The saturation field of a Heisenberg magnet on an infinite decorated chain of four sites per cell

Site i has spin sᵢ and spin vector Sᵢ (ħ = 1). H is the sum of h over all shifts of the site numbers by multiples of 4. When −BΣᵢ Sᵢᶻ is added, the fully polarized state is a ground state exactly when B ≥ B*. Enclose B* for
  (a) h = S₁·S₃ + S₁·S₄ + S₁·S₅ + 2S₂·S₃ + S₂·S₆ + S₃·S₅ + 2S₃·S₈ + S₄·S₈, with all spins 1/2
  (b) h = S₁·S₃ + S₁·S₄ + S₁·S₅ + S₂·S₃ + S₂·S₆ + S₃·S₅ + S₃·S₈ + S₄·S₈, with spin 5/2 on site 1; 1/2 on sites 2, 3 and 4
  (c) h = 2S₁·S₃ + 2S₁·S₄ + 2S₁·S₅ + 2S₂·S₃ + S₂·S₆ + 2S₃·S₅ + 2S₃·S₈ + 2S₄·S₈, with spin 5/2 on sites 1 and 3; 1/2 on sites 2 and 4

Bounds are rounded outwards (lower ones down, upper ones up). Percentages come from the rounded numbers as printed.

(a) Put nᵢ = sᵢ − Sᵢᶻ ≥ 0 and let J be the couplings. Counted from the polarized state, the energy is Σ Jnᵢnⱼ + Σ (B − Σⱼ Jsⱼ)nᵢ plus the transverse exchange. With |A|² = A†A, that exchange is the cross part of W/2, where
  W = (1/3)|2S₂⁺ + S₃⁺|² + (2/9)|3S₂⁺ + 2S₃⁺|² + |S₂⁺ + S₆⁺|² + (4/3)|S₃⁺ + S₈⁺|² + |S₄⁺ + S₈⁺|² + (1/3)|3S₁⁺ + S₃⁺ + S₅⁺|² + (1/9)|2S₃⁺ + 3S₅⁺ + 3S₈⁺|² + translates.
The rest of W is Σ κᵢSᵢ⁻Sᵢ⁺, and Sᵢ⁻Sᵢ⁺ = nᵢ(2sᵢ + 1 − nᵢ) ≤ 2sᵢnᵢ. Both W and Σ Jnᵢnⱼ are nonnegative and can be dropped. So no number of flips lowers the energy once B ≥ Σⱼ Jsⱼ + κᵢsᵢ at every site:
site | Σⱼ Jsⱼ | κᵢ | field
1 | 5/2 | 3 + 1/3 + 1 = 13/3 | 14/3
2 | 2 | 4/3 + 2 + 1 + 1 = 16/3 | 14/3
3 | 3 | 1/3 + 8/9 + 4/3 + 1/3 + 4/9 = 10/3 | 14/3
4 | 5/2 | 4/3 + 1 + 1 + 1 = 13/3 | 14/3
So B* ≤ 14/3.

One magnon, made by Σ uᵢSᵢ⁻, lowers the energy if B < Σ Jsᵢsⱼ(uᵢ − uⱼ)²/Σ sᵢuᵢ². With u = (−1, −1, 2, 2), changing sign from cell to cell,
  B* ≥ [3² + (1/2)·2² + (1/4)·1² + (3/4)·4²]/[1² + 2²] = 4.65.

Hence 4.65 ≤ B* ≤ 4.6667, a gap of 0.36% of the lower bound.

(b) Now
  W = (1/4)|S₁⁺ + 4S₄⁺|² + |S₂⁺ + S₃⁺|² + |S₂⁺ + S₆⁺|² + |S₃⁺ + S₈⁺|² + |S₄⁺ + S₈⁺|² + |S₁⁺ + S₃⁺ + S₅⁺|² + translates.
It is enough that B reach these fields:
site | Σⱼ Jsⱼ | κᵢ | field
1 | 13/2 | 1/4 + 1 + 1 = 9/4 | 97/8
2 | 3/2 | 1 + 1 + 1 = 3 | 3
3 | 6 | 1 + 1 + 1 = 3 | 15/2
4 | 4 | 4 + 1 + 1 + 1 = 7 | 15/2
So B* ≤ 97/8.

With u = (3, 0, 0, −1), changing sign from cell to cell,
  B* ≥ [(5/2)·3² + (5/4)·4² + (25/4)·6² + (1/4)·1² + (1/4)·2²]/[(5/2)·3² + (1/2)·1²] = 1075/92 ≥ 11.6847.

Hence 11.6847 ≤ B* ≤ 12.125, a gap of 3.8% of the lower bound.

(c) Now
  W = (1/2)|S₁⁺ + 4S₄⁺|² + 2|S₂⁺ + S₃⁺|² + |S₂⁺ + S₆⁺|² + 2|S₃⁺ + S₈⁺|² + 2|S₄⁺ + S₈⁺|² + 2|S₁⁺ + S₃⁺ + S₅⁺|² + translates.
It is enough that B reach these fields:
site | Σⱼ Jsⱼ | κᵢ | field
1 | 21 | 1/2 + 2 + 2 = 9/2 | 129/4
2 | 6 | 2 + 1 + 1 = 4 | 8
3 | 12 | 2 + 2 + 2 = 6 | 27
4 | 12 | 8 + 2 + 2 + 2 = 14 | 19
So B* ≤ 129/4.

With u = (3, 0, 0, −1), changing sign from cell to cell,
  B* ≥ [25·3² + (5/2)·4² + (25/2)·6² + (5/2)·1² + (1/2)·2²]/[(5/2)·3² + (1/2)·1²] = 1439/46 ≥ 31.2826.

Hence 31.2826 ≤ B* ≤ 32.25, a gap of 3.1% of the lower bound.